# Superexchange as a rigorous lower bound: one C–H σ bond and two unpaired electrons of triplet ortho-benzyne with its C5–H9 bond stretched to 1.55 Å

Triplet ortho-benzyne (C₆H₄, SMILES C1=CC#CC=C1, with its heavy atoms numbered from the left), with its C5–H9 bond stretched from 1.08 to 1.55 Å. We keep 4 electrons in 4 atom-centred combinations of ROHF/6-31G orbitals of the triplet, and freeze the other 36. They are 1 = sp(C5→H9), 2 = s(H9), 3 = sp(C3), 4 = sp(C4). Only the Coulomb integrals (pp|qq) are kept, and the mean field of the others is included in h.

H = Σ h_pq E_pq + ½ Σ (pq|rs) (E_pq E_rs − δ_qr E_ps), where E_pq = a†_p↑ a_q↑ + a†_p↓ a_q↓. It is defined by these rounded integrals, in units of 5 millihartree, with h_pq = h_qp and (pq|rs) = (qp|rs) = (rs|pq). Any others are zero.
h11 = −274, h22 = −235, h33 = −216, h44 = −253, h12 = −42, h13 = −8, h14 = −13, h23 = 1, h24 = 2, h34 = −10
(11|11) = 147, (11|22) = 79, (11|33) = 37, (11|44) = 59, (22|22) = 143, (22|33) = 26, (22|44) = 40, (33|33) = 123, (33|44) = 58, (44|44) = 125

Proved bounds are rounded outwards, and the gaps between them come from the printed numbers. Means, estimates and other approximate numbers below are rounded one at a time, so a list of them can miss its exact total in the last digit, and one that shows as zero may just be small. The bounds and gains that are used to compare choices come from unrounded coefficients, so a proof with rounded ones can differ from them. Choices that are combined are tuned again together, so their gains do not simply add.

The aim is to bound the lowest energy E of 4 electrons from below, starting from the limit of weak hopping. Write n_p = E_pp, T_pq = E_pq + E_qp and S_p for the spin in orbital p, with numbers in place of subscripts, as in T12.

## Charges, spins and hops

H = D − 42 T12 − 8 T13 − 13 T14 + T23 + 2 T24 − 10 T34,
where D depends only on the occupations. It is Σ h_pp n_p, plus (pp|pp) for each doubly occupied orbital, plus (pp|qq) n_p n_q for each p < q.

Writing the occupations of orbitals 1 to 4 in a row, D is lowest for 1111, where it is −679. If the hops t T_pq between two singly occupied orbitals lead to occupations that are higher by Δ and Δ′, second-order perturbation theory lowers their singlet by J ≈ 2t²/Δ + 2t²/Δ′. That is Anderson's superexchange, which is an estimate and not a bound.

| hop | t | rise in D | estimated J |
| --- | --- | --- | --- |
| T12 | −42 | 59 (to 2011), 73 (to 0211) | 108.13 |
| T13 | −8 | 106 (to 2101), 90 (to 0121) | 2.63 |
| T14 | −13 | 85 (to 2110), 69 (to 0112) | 8.88 |
| T23 | 1 | 122 (to 1201), 92 (to 1021) | 0.04 |
| T24 | 2 | 109 (to 1210), 79 (to 1012) | 0.17 |
| T34 | −10 | 66 (to 1120), 66 (to 1102) | 6.06 |

## A trial state

H is small enough to diagonalize numerically, so we use the ground state to choose the total spin and up to six ways to pair the spins. Start from a spin state Φ with the occupations 1111, creating the electrons in the order of their orbitals. A bracket [pq] means that the spins of p and q are ↑↓ − ↓↑. Then mix in the hops, with amplitudes that are tuned between 0 and twice the estimate −t/Δ, and rounded:
Φ = [12][34]
X = 0.5 E12 + 0.45 E21 + 0.1 E13 + 0.05 E31 + 0.16 E14 + 0.13 E41 − 0.02 E23 − 0.04 E24 + 0.16 E34 + 0.16 E43
ψ = (1 + X + X²/2) Φ
Summing exactly over its determinants gives, for the main couplings and hops,
⟨S1·S2⟩ ≈ −0.52
⟨T12⟩ ≈ 1.79, ⟨T14⟩ ≈ 0.23
The hops contribute −88.783 to its energy and the rest of H −654.659, both rounded up, so E ≤ −743.44.

## Completing the square on each hop

When orbitals p and q hold two electrons, T_pq connects only their singlet |s⟩ to |20⟩ and |02⟩, each with the amplitude √2. For any α, α′ > 0 take the vectors x = α|20⟩ + √2 t|s⟩ and y = α′|02⟩ + √2 t|s⟩. The nonnegative operator xx†/α + yy†/α′ is then that part of t T_pq, plus α|20⟩⟨20| + α′|02⟩⟨02| + J|s⟩⟨s|. When they hold one or three electrons, T_pq has the eigenvalues ±1, so t T_pq + |t| ≥ 0. Altogether,
t T_pq ≥ −F(n_p, n_q) − J |s⟩⟨s|, with J = 2t²/α + 2t²/α′,
where F(2, 0) = α, F(0, 2) = α′, F = |t| when n_p + n_q is odd, and F = 0 otherwise. On singly occupied orbitals |s⟩⟨s| = ¼ − S_p·S_q.

A larger α gives a smaller J, but it is taken from the energy of the ionic occupations, which mustn't sink below the rest. So α can be about Δ, less |t| for each other hop that the transfer leaves with an odd number of electrons, plus the spin energy that the transfer destroys. Occupations with two transfers limit the sum of two α, and at a fixed sum, Σ t²/α is least with each α in proportion to |t|. These values were tuned numerically, and each J is rounded up. To allow for rounding, the tuning for a proof keeps 1.5 millihartree to spare on all the occupations but those of Φ.

| hop | Σ of the sizes of the other hops at its ends | α | α′ | J |
| --- | --- | --- | --- | --- |
| T12 | 24 | 105 | 119 | 63.25 |
| T13 | 66 | 43 | 43 | 5.96 |
| T14 | 62 | 35 | 35 | 19.32 |
| T23 | 62 | 2.7 | 2.7 | 1.49 |
| T24 | 66 | 10 | 10 | 1.6 |
| T34 | 24 | 51 | 51 | 7.85 |

Now H is at least D − Σ F plus spin terms. These are −J/4 for each hop whose orbitals are both singly occupied, and the Heisenberg model
63.25 S1·S2 + 5.96 S1·S3 + 19.32 S1·S4 + 1.49 S2·S3 + 1.6 S2·S4 + 7.85 S3·S4

## Bounding the spins

Each S_p·S_q lies between −¾ and ¼, which gives about −74.60. But a spin can't satisfy all its couplings at once, so split the model into clusters and bound each whole. Three spins with the couplings a, b and c have their lowest doublet at −(a + b + c)/4 − ½ √(a² + b² + c² − ab − bc − ca), because adding (a + b + c)/4 leaves an operator whose square is constant on doublets. The formula for three spins also gives the lowest singlet of four spins, with a, b, c = J12 + J34, J13 + J24, J14 + J23 in terms of their couplings. Every level of four spins that isn't a singlet appears among the four states with one spin down.

- 63.25 S1·S2 + 5.96 S1·S3 + 19.32 S1·S4 + 1.49 S2·S3 + 1.6 S2·S4 + 7.85 S3·S4 has a, b, c = 71.1, 7.56, 20.81, so the lowest singlet is near −53.90, the lowest state with one spin down near −46.82 and the state with all spins up near 24.87. It is at least −53.9.

With −J/4 for each hop between lone spins, summed and rounded down, the spin terms in 1111 are at least −53.9 − 24.87 = −78.77.

## Checking the occupations

An empty or doubly occupied orbital has no spin, so it drops out of its clusters, and what is left of each is bounded in the same way, rounding down. What remains is a classical problem: to find the lowest total among the 19 ways to occupy the orbitals. The closest contenders are these.

| occupations | D − D(1111) | Σ F | spin terms, at least | total |
| --- | --- | --- | --- | --- |
| 1111 | 0 | 0 | −78.77 | −78.77 |
| 2011 | 59 | 129 | −7.86 | −77.86 |
| 1120 and one more with the same numbers | 66 | 75 | −63.26 | −72.26 |
| 0211 | 73 | 143 | −7.86 | −77.86 |
| 2020 | 117 | 193.7 | 0 | −76.7 |
| 0202 | 131 | 207.7 | 0 | −76.7 |
| 2002 | 133 | 209 | 0 | −76 |
| 0220 | 147 | 223 | 0 | −76 |

The other 10 have totals of at least −29.5. Hence E ≥ −679 − 78.77 = −757.77.

The lower bound is at most 14.33 below the upper bound. Evaluating each nonnegative part in ψ shows where that slack lies.

| part | slack |
| --- | --- |
| the squares for T12 | 1.36 |
| the squares for T14 | 4.97 |
| the squares for the weaker hops | 5.75 |
| the bounds on the spin terms | 0.32 |
| occupations whose total isn't the lowest | 1.93 |

## Letting α depend on the other orbitals

A transfer can cost much less once other electrons have moved, and a single α has to respect the cheapest case. The least rise in D for each of the main hops between lone spins, first from 1111 and then from any occupations with one electron at each of its ends, is: T12, 59 and 51; T13, 90 and 38; T14, 69 and 9; T23, 92 and 32; T24, 79 and 27; T34, 66 and 58.

The other orbitals' occupations commute with T_pq, so its squares may depend on them. When they differ from those in 1111, use other values β and β′ in place of α and α′. The singlet then costs 2t²/β + 2t²/β′, and any excess over J, rounded up, becomes F(1, 1).

With everything optimized again and nothing rounded, the bound would be about −757.26 without any β. From there, using β for one hop would gain (computed, not proved): T12, 0.88; T13, 0.48; T14, 2.61; T23, 0.60; T24, 0.26; T34, 0.79. Doing it for all of these would gain 3.22. A hop can help with others though not alone, so start from all of them, and leave out each in turn, smallest gain first, if nine tenths of that total remains. Do it for T13 and T14.

| hop | α | α′ | J | β, β′ and F(1, 1) |
| --- | --- | --- | --- | --- |
| T12 | 102 | 116 | 65.01 | none |
| T13 | 114 | 98 | 2.43 | 6.5, 6, 38.6 |
| T14 | 97 | 81 | 7.66 | 9, 8.6, 69.2 |
| T23 | 28 | 28 | 0.15 | none |
| T24 | 47 | 47 | 0.35 | none |
| T34 | 52 | 52 | 7.7 | none |

The clusters become
- 65.01 S1·S2 + 2.43 S1·S3 + 7.66 S1·S4 + 0.15 S2·S3 + 0.35 S2·S4 + 7.7 S3·S4 has a, b, c = 72.71, 2.78, 7.81, so the lowest singlet is near −54.60, the lowest state with one spin down near −47.05 and the state with all spins up near 20.83. It is at least −54.61.

With −J/4 for each hop between lone spins, summed and rounded down, the spin terms in 1111 are at least −54.61 − 20.83 = −75.44.

| occupations | D − D(1111) | Σ F | spin terms, at least | total |
| --- | --- | --- | --- | --- |
| 1111 | 0 | 0 | −75.44 | −75.44 |
| 2011 | 59 | 126 | −7.71 | −74.71 |
| 1120 and one more with the same numbers | 66 | 76 | −65.02 | −75.02 |
| 0112 | 69 | 143 | −0.16 | −74.16 |
| 0211 | 73 | 140 | −7.71 | −74.71 |
| 1012 | 79 | 151.6 | −2.44 | −75.04 |
| 0121 | 90 | 164 | −0.36 | −74.36 |
| 1021 | 92 | 159.2 | −7.67 | −74.87 |
| 2101 | 106 | 180 | −0.36 | −74.36 |
| 2002 | 133 | 207.5 | 0 | −74.5 |

The other 8 have totals of at least −74.16. Hence E ≥ −679 − 75.44 = −754.44.

The lower bound is at most 11.00 below the upper bound. Evaluating each nonnegative part in ψ shows where that slack lies.

| part | slack |
| --- | --- |
| the squares for T12 | 1.71 |
| the squares for T14 | 3.22 |
| the squares for the weaker hops | 5.63 |
| the bounds on the spin terms | 0.04 |
| occupations whose total isn't the lowest | 0.40 |

## Result

So −754.44 ≤ E ≤ −743.44 is proved for this Hamiltonian. The window is 11.00 wide (about 55 millihartree). Diagonalizing in floating point gives E ≈ −744.33, which isn't part of the proof.

# The same method for one C–H σ bond and two unpaired electrons of triplet ortho-benzyne with its C5–H9 bond stretched to 2.80 Å

Triplet ortho-benzyne (C₆H₄, SMILES C1=CC#CC=C1, with its heavy atoms numbered from the left), with its C5–H9 bond stretched from 1.08 to 2.80 Å. We keep 4 electrons in 4 atom-centred combinations of ROHF/6-31G orbitals of the triplet, and freeze the other 36. They are 1 = sp(C5→H9), 2 = s(H9), 3 = sp(C3), 4 = sp(C4). Only the Coulomb integrals (pp|qq) are kept, and the mean field of the others is included in h.

H = Σ h_pq E_pq + ½ Σ (pq|rs) (E_pq E_rs − δ_qr E_ps), where E_pq = a†_p↑ a_q↑ + a†_p↓ a_q↓. It is defined by these rounded integrals, in units of 5 millihartree, with h_pq = h_qp and (pq|rs) = (qp|rs) = (rs|pq). Any others are zero.
h11 = −229, h22 = −191, h33 = −213, h44 = −242, h12 = −14, h13 = −8, h14 = −14, h23 = 1, h24 = 2, h34 = −11
(11|11) = 127, (11|22) = 47, (11|33) = 37, (11|44) = 58, (22|22) = 117, (22|33) = 21, (22|44) = 30, (33|33) = 123, (33|44) = 59, (44|44) = 125

The aim is to bound the lowest energy E of 4 electrons from below, starting from the limit of weak hopping.

## Charges, spins and hops

H = D − 14 T12 − 8 T13 − 14 T14 + T23 + 2 T24 − 11 T34,
where D depends only on the occupations. It is Σ h_pp n_p, plus (pp|pp) for each doubly occupied orbital, plus (pp|qq) n_p n_q for each p < q.

Writing the occupations of orbitals 1 to 4 in a row, D is lowest for 1111, where it is −623.

| hop | t | rise in D | estimated J |
| --- | --- | --- | --- |
| T12 | −14 | 86 (to 2011), 64 (to 0211) | 10.68 |
| T13 | −8 | 99 (to 2101), 77 (to 0121) | 2.96 |
| T14 | −14 | 77 (to 2110), 59 (to 0112) | 11.73 |
| T23 | 1 | 99 (to 1201), 99 (to 1021) | 0.04 |
| T24 | 2 | 89 (to 1210), 93 (to 1012) | 0.18 |
| T34 | −11 | 63 (to 1120), 67 (to 1102) | 7.45 |

## A trial state

H is small enough to diagonalize numerically, so we use the ground state to choose the total spin and up to six ways to pair the spins. Start from a spin state Φ with the occupations 1111, creating the electrons in the order of their orbitals. A bracket [pq] means that the spins of p and q are ↑↓ − ↓↑. Then mix in the hops, with amplitudes that are tuned between 0 and twice the estimate −t/Δ, and rounded:
Φ = 10[12][34] − 3[13][24]
X = 0.17 E12 + 0.22 E21 + 0.13 E13 + 0.05 E31 + 0.19 E14 + 0.19 E41 − 0.02 E23 − 0.01 E32 − 0.04 E24 + 0.19 E34 + 0.17 E43
ψ = (1 + X + X²/2) Φ
Summing exactly over its determinants gives, for the main couplings and hops,
⟨S1·S2⟩ ≈ −0.57, ⟨S1·S3⟩ ≈ 0.15, ⟨S1·S4⟩ ≈ −0.22, ⟨S3·S4⟩ ≈ −0.58
⟨T12⟩ ≈ 1.09, ⟨T13⟩ ≈ 0.06, ⟨T14⟩ ≈ 0.64, ⟨T34⟩ ≈ 1.03
The hops contribute −36.307 to its energy and the rest of H −606.988, both rounded up, so E ≤ −643.29.

## Completing the square on each hop

These values were tuned numerically, and each J is rounded up.

| hop | Σ of the sizes of the other hops at its ends | α | α′ | J |
| --- | --- | --- | --- | --- |
| T12 | 25 | 63 | 56 | 13.23 |
| T13 | 40 | 70 | 51 | 4.34 |
| T14 | 35 | 51 | 46 | 16.21 |
| T23 | 35 | 3.2 | 3.6 | 1.19 |
| T24 | 40 | 12 | 17 | 1.14 |
| T34 | 25 | 49 | 44 | 10.44 |

Now H is at least D − Σ F plus spin terms. These are −J/4 for each hop whose orbitals are both singly occupied, and the Heisenberg model
13.23 S1·S2 + 4.34 S1·S3 + 16.21 S1·S4 + 1.19 S2·S3 + 1.14 S2·S4 + 10.44 S3·S4

## Bounding the spins

Each S_p·S_q lies between −¾ and ¼, which gives about −34.91. But a spin can't satisfy all its couplings at once, so split the model into clusters and bound each whole.

- 13.23 S1·S2 + 4.34 S1·S3 + 16.21 S1·S4 + 1.19 S2·S3 + 1.14 S2·S4 + 10.44 S3·S4 has a, b, c = 23.67, 5.48, 17.4, so the lowest singlet is near −19.64, the lowest state with one spin down near −13.51 and the state with all spins up near 11.64. It is at least −19.64.

With −J/4 for each hop between lone spins, summed and rounded down, the spin terms in 1111 are at least −19.64 − 11.64 = −31.28.

## Checking the occupations

What remains is a classical problem: to find the lowest total among the 19 ways to occupy the orbitals. The closest contenders are these.

| occupations | D − D(1111) | Σ F | spin terms, at least | total |
| --- | --- | --- | --- | --- |
| 1111 | 0 | 0 | −31.28 | −31.28 |
| 1120 | 63 | 74 | −13.24 | −24.24 |
| 0211 | 64 | 81 | −10.44 | −27.44 |
| 0202 | 119 | 149.2 | 0 | −30.2 |
| 2020 | 137 | 166.6 | 0 | −29.6 |
| 0220 | 139 | 168 | 0 | −29 |
| 2002 | 165 | 194 | 0 | −29 |

The other 12 have totals of at least −23.2. Hence E ≥ −623 − 31.28 = −654.28.

The lower bound is at most 10.99 below the upper bound.

| part | slack |
| --- | --- |
| the squares for T12 | 1.27 |
| the squares for T13 | 1.89 |
| the squares for T14 | 2.64 |
| the squares for T34 | 1.35 |
| the squares for the weaker hops | 1.07 |
| the bounds on the spin terms | 0.05 |
| occupations whose total isn't the lowest | 2.70 |
| rounding of the total and of the rows above | 0.02 |

## Letting α depend on the other orbitals

The least rise in D for each of the main hops between lone spins, first from 1111 and then from any occupations with one electron at each of its ends, is: T12, 64 and 52; T13, 77 and 50; T14, 59 and 20; T23, 99 and 60; T24, 89 and 62; T34, 63 and 51.

The other orbitals' occupations commute with T_pq, so its squares may depend on them. When they differ from those in 1111, use other values β and β′ in place of α and α′.

With everything optimized again and nothing rounded, the bound would be about −654.04 without any β. From there, using β for one hop would gain (computed, not proved): T12, 3.32; T13, 0.04; T14, 4.39; T23, 1.01; T24, 0.04; T34, 2.97. Doing it for all of these would gain 4.54. A hop can help with others though not alone, so start from all of them, and leave out each in turn, smallest gain first, if nine tenths of that total remains. Do it for T14.

| hop | α | α′ | J | β, β′ and F(1, 1) |
| --- | --- | --- | --- | --- |
| T12 | 78 | 56 | 12.03 | none |
| T13 | 45 | 45 | 5.69 | none |
| T14 | 68 | 50 | 13.61 | 11, 11, 57.67 |
| T23 | 21 | 21 | 0.2 | none |
| T24 | 11 | 11 | 1.46 | none |
| T34 | 52 | 56 | 8.98 | none |

The clusters become
- 12.03 S1·S2 + 5.69 S1·S3 + 13.61 S1·S4 + 0.2 S2·S3 + 1.46 S2·S4 + 8.98 S3·S4 has a, b, c = 21.01, 7.15, 13.81, so the lowest singlet is near −16.50, the lowest state with one spin down near −11.72 and the state with all spins up near 10.49. It is at least −16.5.

With −J/4 for each hop between lone spins, summed and rounded down, the spin terms in 1111 are at least −16.5 − 10.5 = −27.

| occupations | D − D(1111) | Σ F | spin terms, at least | total |
| --- | --- | --- | --- | --- |
| 1111 | 0 | 0 | −27 | −27 |
| 0112 | 59 | 85 | −0.2 | −26.2 |
| 1120 | 63 | 77 | −12.04 | −26.04 |
| 0211 | 64 | 81 | −8.99 | −25.99 |
| 1102 | 67 | 81 | −12.04 | −26.04 |
| 2110 | 77 | 103 | −0.2 | −26.2 |
| 2011 | 86 | 103 | −8.99 | −25.99 |
| 1201 and one more with the same numbers | 99 | 113.67 | −13.62 | −28.29 |
| 0202 | 119 | 144 | 0 | −25 |
| 2020 | 137 | 162 | 0 | −25 |

The other 8 have totals of at least −25. Hence E ≥ −623 − 28.29 = −651.29.

The lower bound is at most 8.00 below the upper bound.

| part | slack |
| --- | --- |
| the squares for T12 | 0.85 |
| the squares for T13 | 1.78 |
| the squares for T14 | 2.00 |
| the squares for T34 | 0.72 |
| the squares for the weaker hops | 0.73 |
| the bounds on the spin terms | 0.03 |
| occupations whose total isn't the lowest | 1.88 |
| rounding of the total and of the rows above | 0.01 |

## Result

So −651.29 ≤ E ≤ −643.29 is proved for this Hamiltonian. The window is 8.00 wide (about 40 millihartree). Diagonalizing in floating point gives E ≈ −643.41, which isn't part of the proof.